BeHe₃⁹⁺ as a kite: a two-sided bound from Temple's inequality, with the next level bounded by Sturmians

An electron moves around these fixed nuclei, with positions (x, y, z) in bohr:
  1: charge 4 at (0.38, 0, 0)
  2: charge 2 at (−1.42, 0, 0)
  3: charge 2 at (−0.82, 0.6, 0)
  4: charge 2 at (−0.82, −0.6, 0)
E is the ground-state energy. In atomic units, without the constant repulsion between the nuclei, H = −∇²/2 + V, where V is the sum over the nuclei of −(charge)/(distance from the nucleus). Write Δ for ∇².
A variational calculation with many Gaussians gives E ≈ −12.182 (computed). It guides the search, but the proof does not rely on it. The task is to bound E from both sides, without a basis set. Proved bounds are rounded outwards at each step, and the window comes from the printed bounds.

Let E₁ be the next level among states that are even in y and z, as the lowest one is. On these states (H − E)(H − E₁) ≥ 0, as no level lies between. For a trial state with mean ⟨H⟩ < E₁ and variance σ² = ⟨H²⟩ − ⟨H⟩², that gives
  ⟨H⟩ − σ²/(E₁ − ⟨H⟩) ≤ E ≤ ⟨H⟩ (Temple's inequality).
E₁ may be replaced by a proved lower bound that is still above ⟨H⟩, but not by a variational estimate, which is too high. So first bound E₁ from below.

Let T = (k² − ∇²)/2. By the Birman–Schwinger principle, H has as many levels below −k²/2 as −kT⁻¹V has eigenvalues above k. For one nucleus of charge Z, that operator's eigenvalues are Z/n, and its eigenfunctions are the Sturmians of shell n, which are hydrogen-like orbitals that all have the exponent k. Keep the shells n ≤ N on each nucleus, and raise its other eigenvalues to Z/(N + 1). In the inner product ⟨f|T|g⟩, that gives
  −kT⁻¹V ≤ C + F,
where the number C is the sum of Z/(N + 1) over the nuclei, and F is the sum of Z(1/n − 1/(N + 1)) times the projection on each shell that is kept. F has finite rank, so its eigenvalues are those of a small matrix of the Sturmians' overlaps. These are polynomials times exponentials, such as (1 + kR) exp(−kR) for two 1s Sturmians a distance R apart. If C plus F's second largest eigenvalue on these states is at most k, then E₁ ≥ −k²/2. Each step tries one more shell on each group of nuclei, up to N = 3, and keeps the best if it gains enough. Here are the smallest such k, rounded up, as shells are added, where N is listed for the groups of nuclei {1}, {2} and {3, 4}:
  N | size of the matrix | C | k | F's two largest eigenvalues | −k²/2, rounded down
  1, 1, 1 | 3 | 5.000 | 6.06 | 2.000, 1.054 | −18.37
  2, 1, 1 | 5 | 4.333 | 5.43 | 2.667, 1.087 | −14.75 (kept)
  1, 2, 1 | 5 | 4.667 | 6.02 | 2.000, 1.344 | −18.13
  1, 1, 2 | 6 | 4.333 | 5.7 | 2.001, 1.365 | −16.25
  3, 1, 1 | 9 | 4.000 | 5.14 | 3.000, 1.140 | −13.21
  2, 2, 1 | 7 | 4.000 | 5.37 | 2.667, 1.362 | −14.42
  2, 1, 2 | 8 | 3.667 | 5.08 | 2.669, 1.409 | −12.91 (kept)
  3, 1, 2 | 12 | 3.333 | 4.83 | 3.004, 1.486 | −11.67 (kept)
  2, 2, 2 | 10 | 3.333 | 4.92 | 2.670, 1.581 | −12.11
  2, 1, 3 | 14 | 3.333 | 4.96 | 2.685, 1.624 | −12.31
  3, 2, 2 | 14 | 3.000 | 4.68 | 3.006, 1.677 | −10.96 (kept)
  3, 1, 3 | 18 | 3.000 | 4.73 | 3.027, 1.725 | −11.19
  3, 3, 2 | 18 | 2.833 | 4.66 | 3.008, 1.819 | −10.86
  3, 2, 3 | 20 | 2.667 | 4.61 | 3.033, 1.935 | −10.63 (kept)
  3, 3, 3 | 24 | 2.500 | 4.59 | 3.037, 2.083 | −10.54 (kept)
At k = 4.59, the condition was verified in interval arithmetic, which proves E₁ ≥ −10.54.

Terms that are alike share a coefficient, and are written as sums:
  Σ is over all the nuclei
  Σ_A is over nucleus 1
  Σ_B is over nucleus 2
  Σ_C is over nuclei 3 and 4
  Σ_L is over the pair (3, 4), 1.2 apart
  Σ_M is over the pairs (1, 3) and (1, 4), 1.3 apart
  Σ_N is over the pair (1, 2), 1.8 apart
  Σ_T is over the triple (2, 3, 4)
  Σ_U is over the triple (1, 3, 4)
Inside a sum, a, b and d are the electron's distances from the first, second and third nucleus. So |∇a| = 1 and Δa = 2/a, and c = ∇a·∇b is the cosine of the angle between the directions to the two nuclei. Also r² = x² + y² + z².

Now take ψ = P, with P a combination of Slater-like functions, so that Hψ = VP − ΔP/2. The variance is the mean square of Hψ/ψ − ⟨H⟩, the deviation of the local energy. The tables of regions show where that is large, but do not steer the search. Each round scans a fixed list of functions, with exponents and constants sized from the variational calculation, skipping any that are nearly combinations of those in use. Of the candidates that do not raise ⟨H⟩ too far, it keeps the one that gives the least σ². The others shown are sampled afterwards, favouring a low σ² or ⟨H⟩ but leaving out near-ties with the one kept. These rounds are only computed, and the last state is then treated rigorously.

Using the computed E, draw an exponent at random near 0.9√(−2E), and round it. Start with equal orbitals on all the nuclei, P = Σ(exp(−4.4a)).
Then ⟨H⟩ ≈ −9.16 and σ² ≈ 68. As ⟨H⟩ is above −10.54, this gives no lower bound yet.

Round 1. The variance comes from these regions:
  region | probability | share of σ² | mean deviation there
  within 0.2 of nucleus 1 | 5% | 1% | −1.4
  within 0.2 of nucleus 2 | 6% | 28% | 11
  within 0.2 of nucleus 3 or 4 | 11% | 58% | 12
  in between | 57% | 7% | −1.8
  over 0.5 from every nucleus | 21% | 6% | −4.1
Some of the candidates have these Laplacians:
  f = Σ_N(exp(−2.2a − 2.2b)), Δf = Σ_N((−4.4/a − 4.4/b + 9.68(1 + c)) exp(−2.2a − 2.2b)).
  f = z² exp(−6√(0.1 + r²)), Δf = (2 + 36r²z²/(0.1 + r²) + 6r²z²/((0.1 + r²)√(0.1 + r²)) − 42z²/√(0.1 + r²)) exp(−6√(0.1 + r²)).
  f = Σ_M(exp(−3.52a − 0.88b)), Δf = Σ_M((−7.04/a − 1.76/b + 0.7744(17 + 8c)) exp(−3.52a − 0.88b)).
With the coefficients that minimize σ² for each of the 90 candidates, the results include:
  function | its coefficient | ⟨H⟩ | σ²
  Σ_N(exp(−2.2a − 2.2b)) | 93 | −10.50 | 5.84
  z² exp(−6√(0.1 + r²)) | 25 | −9.35 | 64.4
  Σ_T(exp(−1.5a − 1.5b − 1.5d)) | 50 | −9.58 | 3.51
  Σ_M(exp(−3.52a − 0.88b)) | 41 | −12.05 | 3.35
  Σ_U((a + b + d) exp(−1.5a − 1.5b − 1.5d)) | 26 | −10.34 | 4.90
Keep Σ_M(exp(−3.52a − 0.88b)). Rounded, P = Σ(exp(−4.4a)) + 40 Σ_M(exp(−3.52a − 0.88b)).
Then ⟨H⟩ ≈ −12.05 and σ² ≈ 3.4. Temple's correction is about 3.4/1.5 ≈ 2.3.

Round 2. The variance comes from these regions:
  region | probability | share of σ² | mean deviation there
  within 0.2 of nucleus 1 | 17% | 67% | −2.0
  within 0.2 of nucleus 2 | under 0.5% | 2% | 10
  within 0.2 of nucleus 3 or 4 | under 0.5% | 2% | 3
  in between | 53% | 22% | 0.3
  over 0.5 from every nucleus | 30% | 7% | 0.5
Some of the candidates have these Laplacians:
  f = Σ_N((a − b) exp(−4.4a)), Δf = Σ_N((2/a − 2/b − 17.6 + 8.8b/a + 19.36a − 19.36b + 8.8c) exp(−4.4a)).
  f = Σ_M(b exp(−4.4a)), Δf = Σ_M((2/b − 8.8b/a + 19.36b − 8.8c) exp(−4.4a)).
  f = Σ_C(exp(−4.4a)/(0.3 + a)), Δf = Σ_C((−8.8/(a(0.3 + a)) + 19.36/(0.3 + a) − 2/(a(0.3 + a)²) + 8.8/(0.3 + a)² + 2/(0.3 + a)³) exp(−4.4a)).
  f = r² exp(−4.4√(0.3 + r²)), Δf = (6 + 19.36r⁴/(0.3 + r²) + 4.4r⁴/((0.3 + r²)√(0.3 + r²)) − 30.8r²/√(0.3 + r²)) exp(−4.4√(0.3 + r²)).
  f = Σ_N(ab exp(−3a − 3b)), Δf = Σ_N((2a/b + 2b/a − 6a(2 + c) − 6b(2 + c) + 2c + 18ab(1 + c)) exp(−3a − 3b)).
With the coefficients that minimize σ² for each of the 89 candidates, the results include:
  function | its coefficient | ⟨H⟩ | σ²
  Σ_N((a − b) exp(−4.4a)) | −26 | −12.167 | 0.151
  Σ_M(b exp(−4.4a)) | 22 | −12.155 | 0.197
  Σ_C(exp(−4.4a)/(0.3 + a)) | −0.13 | −12.052 | 3.20
  r² exp(−4.4√(0.3 + r²)) | 13 | −12.037 | 3.29
  Σ_N(ab exp(−3a − 3b)) | no gain (meaning under about 1%)
Keep Σ_N((a − b) exp(−4.4a)). Rounded, P = Σ(exp(−4.4a)) + 130 Σ_M(exp(−3.52a − 0.88b)) − 26 Σ_N((a − b) exp(−4.4a)).
Then ⟨H⟩ ≈ −12.166 and σ² ≈ 0.15. Temple's correction is about 0.15/1.6 ≈ 0.094.

Round 3. The variance comes from these regions:
  region | probability | share of σ² | mean deviation there
  within 0.2 of nucleus 1 | 21% | 26% | 0.04
  within 0.2 of nucleus 2 | under 0.5% | 2% | 5
  within 0.2 of nucleus 3 or 4 | under 0.5% | 2% | −3.0
  in between | 54% | 52% | −0.03
  over 0.5 from every nucleus | 25% | 18% | 0.02
Some of the candidates have these Laplacians:
  f = Σ_A(a² exp(−4.4a)), Δf = Σ_A((6 − 26.4a + 19.36a²) exp(−4.4a)).
  f = Σ_L(exp(−2.2a − 2.2b)), Δf = Σ_L((−4.4/a − 4.4/b + 9.68(1 + c)) exp(−2.2a − 2.2b)).
  f = Σ_C(exp(−15a)), Δf = Σ_C((225 − 30/a) exp(−15a)).
  f = Σ_A(a exp(−6a)), Δf = Σ_A((2/a − 24 + 36a) exp(−6a)).
  f = Σ_A(exp(−4.4a)/(0.3 + a)), Δf = Σ_A((−8.8/(a(0.3 + a)) + 19.36/(0.3 + a) − 2/(a(0.3 + a)²) + 8.8/(0.3 + a)² + 2/(0.3 + a)³) exp(−4.4a)).
  f = x² exp(−4.4√(0.3 + r²))/(0.3 + r²), Δf = (2/(0.3 + r²) − 30.8x²/((0.3 + r²)√(0.3 + r²)) − 14x²/(0.3 + r²)² + 19.36r²x²/(0.3 + r²)² + 22r²x²/((0.3 + r²)²√(0.3 + r²)) + 8r²x²/(0.3 + r²)³) exp(−4.4√(0.3 + r²)).
With the coefficients that minimize σ² for each of the 88 candidates, the results include:
  function | its coefficient | ⟨H⟩ | σ²
  Σ_A(a² exp(−4.4a)) | no gain
  Σ_L(exp(−2.2a − 2.2b)) | 30 | −12.1770 | 0.105
  Σ_C(exp(−15a)) | no gain
  Σ_A(a exp(−6a)) | 26 | −12.1661 | 0.0689
  Σ_A(exp(−4.4a)/(0.3 + a)) | −2.4 | −12.1673 | 0.0735
  x² exp(−4.4√(0.3 + r²))/(0.3 + r²) | 50 | −12.1724 | 0.0979
Keep Σ_A(a exp(−6a)). Rounded, P = Σ(exp(−4.4a)) + 140 Σ_M(exp(−3.52a − 0.88b)) − 37 Σ_N((a − b) exp(−4.4a)) + 26 Σ_A(a exp(−6a)).
Then ⟨H⟩ ≈ −12.166 and σ² ≈ 0.070. Temple's correction is about 0.070/1.6 ≈ 0.044.

Round 4. The variance comes from these regions:
  region | probability | share of σ² | mean deviation there
  within 0.2 of nucleus 1 | 21% | 11% | 0.12
  within 0.2 of nucleus 2 | under 0.5% | 3% | 5
  within 0.2 of nucleus 3 or 4 | under 0.5% | 5% | −3.4
  in between | 55% | 46% | 0.01
  over 0.5 from every nucleus | 24% | 35% | −0.13
Some of the candidates have these Laplacians:
  f = Σ_B(exp(−6a)), Δf = Σ_B((36 − 12/a) exp(−6a)).
  f = Σ_B(exp(−4.4a)/(0.3 + a)), Δf = Σ_B((−8.8/(a(0.3 + a)) + 19.36/(0.3 + a) − 2/(a(0.3 + a)²) + 8.8/(0.3 + a)² + 2/(0.3 + a)³) exp(−4.4a)).
With the coefficients that minimize σ² for each of the 87 candidates, the results include:
  function | its coefficient | ⟨H⟩ | σ²
  Σ_B(exp(−6a)) | −0.59 | −12.1671 | 0.0649
  Σ_T(exp(−1.5a − 1.5b − 1.5d)) | 19 | −12.1746 | 0.0528
  Σ_B(exp(−4.4a)/(0.3 + a)) | −0.14 | −12.1670 | 0.0654
  Σ_U((a + b + d) exp(−1.5a − 1.5b − 1.5d)) | 20 | −12.1800 | 0.0235
Keep Σ_U((a + b + d) exp(−1.5a − 1.5b − 1.5d)). Rounded, P = Σ(exp(−4.4a)) + 80 Σ_M(exp(−3.52a − 0.88b)) − 24 Σ_N((a − b) exp(−4.4a)) + 17 Σ_A(a exp(−6a)) + 20 Σ_U((a + b + d) exp(−1.5a − 1.5b − 1.5d)).
Then ⟨H⟩ ≈ −12.180 and σ² ≈ 0.024. Temple's correction is about 0.024/1.6 ≈ 0.015.

Round 5. The variance comes from these regions:
  region | probability | share of σ² | mean deviation there
  within 0.2 of nucleus 1 | 21% | 9% | 0.05
  within 0.2 of nucleus 2 | under 0.5% | 9% | 1
  within 0.2 of nucleus 3 or 4 | under 0.5% | 5% | −1.2
  in between | 54% | 46% | −0.04
  over 0.5 from every nucleus | 25% | 31% | 0.04
Some of the candidates have these Laplacians:
  f = Σ_N((a² − b²) exp(−15a)), Δf = Σ_N((−90a + 30b²/a + 225a² − 225b² + 60bc) exp(−15a)).
  f = Σ_M((a − b)² exp(−2.2a − 2.2b)), Δf = Σ_M((4(a − b)/a − 4.4(a − b)²/a − 4(a − b)/b − 4.4(a − b)²/b + 4(1 − c) + 9.68(1 + c)(a − b)²) exp(−2.2a − 2.2b)).
  f = Σ_B(exp(−4.4a)/(1 + a)), Δf = Σ_B((−8.8/(a(1 + a)) + 19.36/(1 + a) − 2/(a(1 + a)²) + 8.8/(1 + a)² + 2/(1 + a)³) exp(−4.4a)).
  f = Σ_L(ab exp(−3a − 3b)), Δf = Σ_L((2a/b + 2b/a − 6a(2 + c) − 6b(2 + c) + 2c + 18ab(1 + c)) exp(−3a − 3b)).
With the coefficients that minimize σ² for each of the 86 candidates, the results include:
  function | its coefficient | ⟨H⟩ | σ²
  Σ_N((a² − b²) exp(−15a)) | −0.21 | −12.1800 | 0.0205
  Σ_M((a − b)² exp(−2.2a − 2.2b)) | 13 | −12.1804 | 0.0174
  Σ_T(exp(−1.5a − 1.5b − 1.5d)) | 8.8 | −12.1811 | 0.0169
  Σ_B(exp(−4.4a)/(1 + a)) | −0.41 | −12.1801 | 0.0207
  Σ_L(ab exp(−3a − 3b)) | 16 | −12.1804 | 0.0230
  Σ_L(exp(−2.2a − 2.2b)) | 12 | −12.1811 | 0.0162
Keep Σ_L(exp(−2.2a − 2.2b)). Rounded, P = Σ(exp(−4.4a)) + 91 Σ_M(exp(−3.52a − 0.88b)) − 26.6 Σ_N((a − b) exp(−4.4a)) + 18 Σ_A(a exp(−6a)) + 16 Σ_U((a + b + d) exp(−1.5a − 1.5b − 1.5d)) + 10 Σ_L(exp(−2.2a − 2.2b)).
Then ⟨H⟩ ≈ −12.181 and σ² ≈ 0.017. Temple's correction is about 0.017/1.6 ≈ 0.011.
One more round still finds a gain, but only five rounds were planned, so stop here.

For the last state kept, integration with interval arithmetic on boxes, with separate bounds at the nuclei and far away, gives −12.1820 ≤ ⟨H⟩ ≤ −12.1799 and σ² ≤ 0.0169. Temple's correction is at most 0.0169/1.63 ≤ 0.0104, which proves −12.1924 ≤ E ≤ −12.1799, a window of 0.013.